BH₃⁷⁺ as a chain of two pairs: a lower bound from the local energy of a combination of Slater functions

An electron moves around these fixed nuclei, with positions (x, y, z) in bohr:
  1: charge 5 at (0, 0, −0.018)
  2: charge 1 at (0, 0, 0.302)
  3: charge 1 at (0, 0, 0.782)
  4: charge 1 at (0, 0, 1.102)
E is the ground-state energy. In atomic units, without the constant repulsion between the nuclei, H = −∇²/2 + V, where V is the sum over the nuclei of −(charge)/(distance from the nucleus). Write Δ for ∇².
A variational calculation with many Gaussians gives E ≈ −17.646 (computed). The task is to prove a lower bound without a basis set.

Terms that are alike share a coefficient, and are written as sums:
  Σ is over all the nuclei
  Σ_A is over nucleus 1
  Σ_B is over nucleus 2
  Σ_K is over the pair (1, 2), 0.32 apart
  Σ_L is over the pair (3, 4), 0.32 apart
  Σ_M is over the pair (2, 3), 0.48 apart
Inside a sum, a is the electron's distance from the first nucleus and b from the second. So |∇a| = 1 and Δa = 2/a, and c = ∇a·∇b is the cosine of the angle between the directions to the two nuclei. Also r² = x² + y² + z².

For a positive function P, which may have cusps but no kink across a surface, the local energy of φ = P is
  W = Hφ/φ = V − ΔP/(2P).
For any state ψ, integration by parts gives ⟨ψ|H − W|ψ⟩ = ∫|∇ψ − ψ∇φ/φ|²/2 ≥ 0, so E ≥ inf W (Barta's inequality). If P is a linear combination of fixed functions, W ≥ a given bound is one linear constraint on the coefficients for each point, so the best bound comes from linear programs, and needs no integrals. Only a few constraints are active. Adding a multiple of f to P changes W at the rate ((V − W)f − Δf/2)/P. The sum of these rates, weighted by the active constraints' Lagrange multipliers, is the rate at which the best bound starts to change, so it gives the coefficient's sign. The exception is an f that outgrows P far away, as a negative coefficient would then make P negative. Limits are for ε → 0⁺. Where W diverges, the constraint is that its leading coefficient is not negative, and the rates are those of that coefficient. The rates use the printed coefficients. Multipliers and optimized values are only computed. The multipliers add up to 1, apart from those where W diverges, and negligible ones are left out. “Proved” means that P > 0 and W ≥ the bound were verified for all configurations by interval arithmetic on boxes, with 1/r as a coordinate far away, and with each pole bounded through its coefficient. Proved bounds are rounded down, and the gaps and their percentages come from the bounds and E as printed.

Far away, W tends to −k²/2 if P falls off as exp(−kr), so the bound can only approach E if k ≤ √(−2E) ≈ 5.94. Start with equal orbitals on all the nuclei, P = Σ(exp(−5.3a)). At a nucleus, W has a pole with coefficient 5.3/P minus the charge. For one nucleus of each kind:
  nucleus 1: P ≈ 1.200, coefficient −0.583
  nucleus 2: P ≈ 1.276, coefficient 3.154
  nucleus 3: P ≈ 1.276, coefficient 3.154
  nucleus 4: P ≈ 1.200, coefficient 3.417
A negative pole leaves W unbounded below, so this gives no bound.

Each new term comes from a scan of simple ones, with exponents and constants sized from the variational calculation. Every candidate in turn is added, with all the coefficients roughly optimized, and is set aside if that fails or makes them very large. One of the rest is picked by how close its bound comes to the computed E, with a penalty for a long formula. The other candidates shown are sampled afterwards, favouring those that gain, but leaving out any that beat it or nearly tie. Pairs of the candidates shown are tried too, though some may be skipped. A pair is kept only if it looks clearly better than those tried that include the term picked and have no tiny coefficient. The search also tries dropping a term that it added earlier. These tries are reported only when they are adopted.

Round 1. About 130 candidates are tried for a term βf, including these:
  f = Σ_K(exp(−5.3a)/(1 + b)), Δf = Σ_K((−10.6/(a(1 + b)) + 28.09/(1 + b) − 2/(b(1 + b)²) + 10.6c/(1 + b)² + 2/(1 + b)³) exp(−5.3a)).
  f = Σ_A(exp(−5.3a)), Δf = Σ_A((28.09 − 10.6/a) exp(−5.3a)).
  f = Σ_A(exp(−10a)), Δf = Σ_A((100 − 20/a) exp(−10a)).
  f = Σ_K(ab exp(−2.65a − 2.65b)), Δf = Σ_K((2a/b + 2b/a − 5.3a(2 + c) − 5.3b(2 + c) + 2c + 14.045ab(1 + c)) exp(−2.65a − 2.65b)). It outgrows P far away, so β ≥ 0.
  f = Σ_B(exp(−5.3a)), Δf = Σ_B((28.09 − 10.6/a) exp(−5.3a)).
  f = Σ_K(exp(−5.3a)/(0.3 + b)), Δf = Σ_K((−10.6/(a(0.3 + b)) + 28.09/(0.3 + b) − 2/(b(0.3 + b)²) + 10.6c/(0.3 + b)² + 2/(0.3 + b)³) exp(−5.3a)).
  f = Σ_M((b² − a²) exp(−10b)), Δf = Σ_M((20a²/b − 60b − 100a² + 40ac + 100b²) exp(−10b)).
With all the coefficients optimized again:
  f | best β | bound
  Σ_K(exp(−5.3a)/(1 + b)) | 4.5 | −19.2
  Σ_A(exp(−5.3a)) | 6.0 | −21.3
  Σ_A(exp(−10a)) | 1.2 | −24.3
  Σ_K(ab exp(−2.65a − 2.65b)) | no bound
  Σ_B(exp(−5.3a)) | −0.82 | −22.9
  Σ_K(exp(−5.3a)/(0.3 + b)) | 3.2 | −21.5
  Σ_M((b² − a²) exp(−10b)) | no bound
Keep Σ_K(exp(−5.3a)/(1 + b)), so that P = Σ(exp(−5.3a)) + β Σ_K(exp(−5.3a)/(1 + b)).
With β = 5, E ≥ −19.16 is proved, which leaves a gap of 1.5 to the computed E.
At the optimum, the active constraint is:
  (1) (0.33, 0, 0.12), 0.36 from nucleus 1: multiplier 1

Round 2. About 130 candidates are tried for a term γf, including these:
  f = Σ_K(exp(−5a − 5b)), Δf = Σ_K((−10/a − 10/b + 50 + 50c) exp(−5a − 5b)).
  f = Σ_L(exp(−5.3a − 2.65b)), Δf = Σ_L((−10.6/a − 5.3/b + 7.0225(5 + 4c)) exp(−5.3a − 2.65b)).
  f = Σ_M(exp(−5.3a)/(1 + b)), Δf = Σ_M((−10.6/(a(1 + b)) + 28.09/(1 + b) − 2/(b(1 + b)²) + 10.6c/(1 + b)² + 2/(1 + b)³) exp(−5.3a)).
  f = Σ_B(exp(−10a)), Δf = Σ_B((100 − 20/a) exp(−10a)).
  f = Σ_K(exp(−5.3b)/(0.3 + a)), Δf = Σ_K((−10.6/(b(0.3 + a)) + 28.09/(0.3 + a) − 2/(a(0.3 + a)²) + 10.6c/(0.3 + a)² + 2/(0.3 + a)³) exp(−5.3b)).
With all the coefficients optimized again:
  f | rate at (1) | best γ | bound
  Σ_K(exp(−5a − 5b)) | −0.39 | −1.5 | −18.65
  Σ_L(exp(−5.3a − 2.65b)) | −0.032 | −1.1 | −19.12
  Σ_M(exp(−5.3a)/(1 + b)) | −0.17 | −0.74 | −18.97
  Σ_B(exp(−10a)) | −0.63 | −0.45 | −18.91
  Σ_K(exp(−5.3b)/(0.3 + a)) | −0.69 | −0.33 | −18.95
Keep Σ_K(exp(−5a − 5b)), so that P = Σ(exp(−5.3a)) + β Σ_K(exp(−5.3a)/(1 + b)) + γ Σ_K(exp(−5a − 5b)).
With γ = −1.5 and β = 6.2, E ≥ −18.66 is proved, which leaves a gap of 1.0.
At the optimum, the active constraints are:
  (1) (0.38, 0, 0.18), 0.40 from nucleus 2: multiplier 0.89
  (2) (0, 0, 0.15), 0.15 from nucleus 2: multiplier 0.11

Round 3. About 130 candidates are tried for a term δf, including these:
  f = Σ_K((b − a) exp(−5.3b)), Δf = Σ_K((−2/a + 2/b − 10.6(b − a)/b + 10.6(c − 1) + 28.09(b − a)) exp(−5.3b)).
  f = Σ_K((a − b) exp(−5.3a)), Δf = Σ_K((2/a − 10.6(a − b)/a − 2/b + 10.6(c − 1) + 28.09(a − b)) exp(−5.3a)).
  f = Σ_K(exp(−4.24a − 1.06b)), Δf = Σ_K((−8.48/a − 2.12/b + 1.1236(17 + 8c)) exp(−4.24a − 1.06b)).
  f = exp(−5.3√(0.2 + r²)), Δf = (28.09r²/(0.2 + r²) + 5.3r²/((0.2 + r²)√(0.2 + r²)) − 15.9/√(0.2 + r²)) exp(−5.3√(0.2 + r²)).
With all the coefficients optimized again:
  f | rates at (1), (2) | weighted sum | best δ | bound
  Σ_K((b − a) exp(−5.3b)) | 0.24, 1.6 | 0.39 | 1.1 | −18.25
  Σ_K((a − b) exp(−5.3a)) | 0.26, 1.6 | 0.41 | 0.36 | −18.53
  Σ_K(exp(−4.24a − 1.06b)) | 0.30, 1.0 | 0.38 | 1.1 | −18.40
  exp(−5.3√(0.2 + r²)) | 0.36, −0.16 | 0.30 | 1.2 | −18.42
Keep Σ_K((b − a) exp(−5.3b)), so that P = Σ(exp(−5.3a)) + β Σ_K(exp(−5.3a)/(1 + b)) + γ Σ_K(exp(−5a − 5b)) + δ Σ_K((b − a) exp(−5.3b)).
With δ = 1.15, γ = −1.59 and β = 4.8, E ≥ −18.26 is proved, which leaves a gap of 0.61.

So far, P = Σ(exp(−5.3a)) + 4.8 Σ_K(exp(−5.3a)/(1 + b)) − 1.59 Σ_K(exp(−5a − 5b)) + 1.15 Σ_K((b − a) exp(−5.3b))
gives E ≥ −18.26. The gap is 3.5% of the binding energy, −E.

The search went further, and tried other values of k. Those steps are left out, as each gained little or was not proved, but they did lead to a better bound. The best one proved is E ≥ −18.1, which leaves a gap of 0.45, and comes from
  P = Σ(exp(−5.3a)) + 5.7 Σ_K(exp(−5.3a)/(1 + b)) − 2.9 Σ_K(exp(−5a − 5b)) + 1.1 Σ_K((b − a) exp(−5.3b)) + 0.15 Σ_K(exp(−2.65a − 2.65b)/(a + b)) − 1.05 Σ_L(exp(−5.3a)/(1 + b)).